A bulk donor with Rashba coupling, in a Zeeman field

In effective atomic units, H = ½p² + 0.4(σ_xp_y − σ_yp_x) − 0.2σ_z − 1/r, with Pauli matrices σ. Enclose E, the lowest level with J_z = L_z + σ_z/2 = 1/2 and odd parity in z, in the 3D continuum.

Bounds, including intermediate ones, are rounded outwards (lower ones down, upper ones up). Gaps and percentages come from the printed numbers.

Without the attraction, H₀ has the lowest band ½p² − √((0.4p_y)² + (0.4p_x)² + 0.2²). At its minimum the spin lies along the field, and the energy is E₀ = −0.2.

Absorbing the coupling into a matrix gauge field costs at most (0.16 + 0.16)/2, so the diamagnetic inequality in z > 0 gives E ≥ −0.125 − 0.16 − 0.2 = −0.485. Giving 0.295p² to the attraction puts its lowest level in this sector, n = 2, at −0.125/0.59. Then the band of H₀ − 0.295p² starts at −0.4²/0.82 − 0.41·0.2²/0.32 ≥ −0.2464. Together, E ≥ −0.4583. From above, the trial function r e^(−λr) with nℓ, m, spin = 2p, 0, ↑ has ⟨H⟩ = 0.5λ² − 0.5λ − 0.2, and λ = 0.5 gives E ≤ −0.325.

To prove E ≥ ε, show that H − ε has no negative eigenvalue. For a share t of the kinetic energy, write H − ε = [t(p² + λ²)/2 − 1/r] + W. The bracket is diagonal in the Sturmians, which are Coulomb functions with the common exponent λ and ⟨1/r⟩ = 1. Its entries are tλn − 1, with n = radial nodes + ℓ + 1, so only the first few are negative. If W ≥ 0, then W ≥ WP(PWP)⁻¹PW for any projector P (Aronszajn), and with P on a few Sturmians that leaves a finite matrix. For one function φ, with w = ⟨s, Wφ⟩ on each Sturmian s, the determinant changes sign, so that one negative eigenvalue is lifted, if ⟨φ, Wφ⟩ + Σw²/(tλn − 1) < 0. Sturmians left out of a table have w = 0.

Take t = 0.55, λ = 0.8 and ε = −0.411. Then the band of H₀ − 0.275p² starts at −0.4²/0.9 − 0.45·0.2²/0.32 ≥ −0.23403. That is at least ε + tλ²/2 = −0.235, so W ≥ 0. For the single Sturmian φ with nℓ, m, spin = 2p, 0, ↑,
  Wφ = [0.72/r + 0.091 + 0.4(σ_xp_y − σ_yp_x) − 0.2σ_z]φ.
The table has each operator's element between s and φ at λ = 1. By scaling, w is their sum with the weights 0.091/0.8 = 0.11375, 0.4 and −0.2/0.8 = −0.25, plus 0.72 for s = φ.
s (nℓ, m, spin) | overlap | σ_xp_y − σ_yp_x | σ_z | w | tλn − 1 | w²/(tλn − 1)
2p, 0, ↑ | 2 | 0 | 2 | 0.4475 | −0.12 | −1.669
3p, 0, ↑ | −1 | 0 | −1 | 0.1363 | 0.32 | 0.05806
3d, 1, ↓ | 0 | −√2 | 0 | −0.5657 | 0.32 | 1.000
The last column and ⟨φ, Wφ⟩ = 0.4475 add up to −0.16 < 0. That lifts the bracket's only negative entry, so E ≥ −0.411.

A mixture φ = Σ c·s does better, at t = 0.53, λ = 0.7 and ε = −0.366. Then the band of H₀ − 0.265p² starts at −0.4²/0.94 − 0.47·0.2²/0.32 ≥ −0.22897. That covers ε + tλ²/2 = −0.23615. With ⟨X⟩ for ⟨s, Xφ⟩ at λ = 0.7,
  w = ⟨s, Wφ⟩ = 0.329·n·c + 0.121⟨1⟩ + 0.4⟨σ_xp_y − σ_yp_x⟩ − 0.2⟨σ_z⟩.
s (nℓ, m, spin) | c | ⟨1⟩ | ⟨σ_xp_y − σ_yp_x⟩ | ⟨σ_z⟩ | w | tλn − 1 | w²/(tλn − 1)
2p, 0, ↑ | 20 | 61.43 | −7.071 | 61.43 | 5.479 | −0.258 | −116.4
3p, 0, ↑ | −3 | −41.429 | 0 | −41.429 | 0.3119 | 0.113 | 0.86
3d, 1, ↓ | 5 | 21.429 | −30.968 | −21.429 | −0.5735 | 0.113 | 2.911
4p, 0, ↑ | 0 | 6.776 | 2.236 | 6.776 | 0.3591 | 0.484 | 0.27
4d, 1, ↓ | 0 | −8.748 | 5.196 | 8.748 | −0.7297 | 0.484 | 1.100
4f, 0, ↑ | 2 | 11.43 | −6.708 | 11.43 | −0.9542 | 0.484 | 1.881
5d, 1, ↓ | 0 | 0 | 0.5855 | 0 | 0.2342 | 0.855 | 0.064
5f, 0, ↑ | 0 | −4.041 | 0 | −4.041 | 0.3192 | 0.855 | 0.12
5g, 1, ↓ | 0 | 0 | −4.781 | 0 | −1.912 | 0.855 | 4.276
Here Σ cw = 103.9 and the last column sums to −104.9. Their total is negative, so E ≥ −0.366.

Now P takes all Sturmians with n ≤ N. The upper bound is Rayleigh–Ritz's in the same shells, with its own λ, and both are checked in interval arithmetic.
N | functions | λ | t | lower | upper | gap/binding | seconds, given λ
2 | 1 | 0.8 | 0.55 | −0.411 | −0.325 | 0.53 | 0.009
3 | 3 | 0.7 | 0.54 | −0.3656 | −0.3582 | 0.046 | 0.009
4 | 6 | 0.75 | 0.5 | −0.36349 | −0.36184 | 0.010 | 0.009
6 | 15 | 0.75 | 0.498 | −0.3626300 | −0.362610 | 1.2e-4 | 0.01
8 | 28 | 0.75 | 0.498 | −0.362621527 | −0.36262134 | 1.1e-6 | 0.01
11 | 55 | 0.75 | 0.49 | −0.362621454227 | −0.362621454140 | 5.3e-10 | 0.01
The binding energy obeys 0.162621454140 ≤ E₀ − E ≤ 0.162621454227, and relative gaps use its lower end. The earlier lower bounds fall short of the best upper one by 75% (diamagnetic inequality), 59% (shared kinetic energy), 30% (one-function projection) and 2.1% (mixture).

Perturbation theory from −1/8 adds −0.2 at first order, and −0.16 (ℓ = 2) at second order. Its total, −0.485, is below the best lower bound by 75% of the binding energy.

Keeping only the lowest angular momenta, at N = 6 and the same λ, with t searched afresh:
max ℓ | its weight in ψ at N = 11 (uncertified) | lower | upper
1 | 0.8965 | −0.410 | −0.324
2 | 0.0761 | −0.3658 | −0.3582
3 | 0.0256 | −0.36349 | −0.36185
4 | 0.0015 | −0.362654 | −0.362543

The best Ritz function's moments (uncertified), with the first trial's in brackets, are ⟨1/r⟩ ≈ 0.297 (0.250), ⟨r⟩ ≈ 4.15 (5.00), ⟨σ_xp_y − σ_yp_x⟩ ≈ −0.227 (0) and ⟨σ_z⟩ ≈ 0.845 (1.00).

Other levels, bounded the same way:
sector | level | lower | upper | level − E ≥ | ≤
J_z = 1/2, even in z | 1 | −0.79315 | −0.79314 | −0.43053 | −0.43051
J_z = −1/2, even in z | 1 | −0.56174 | −0.56173 | −0.19912 | −0.19910
J_z = 3/2, even in z | 1 | −0.39864 | −0.39863 | −0.03602 | −0.03600

Varying the Zeeman field:
Zeeman field | E₀ | binding at least | at most
0 | −0.08 | 0.15958 | 0.15960
0.1 | −0.11125 | 0.17483 | 0.17484
0.2 | −0.2 | 0.16262 | 0.16263
0.4 | −0.4 | 0.14505 | 0.14506
0.8 | −0.8 | 0.13510 | 0.13511
So the binding energy isn't monotonic in it.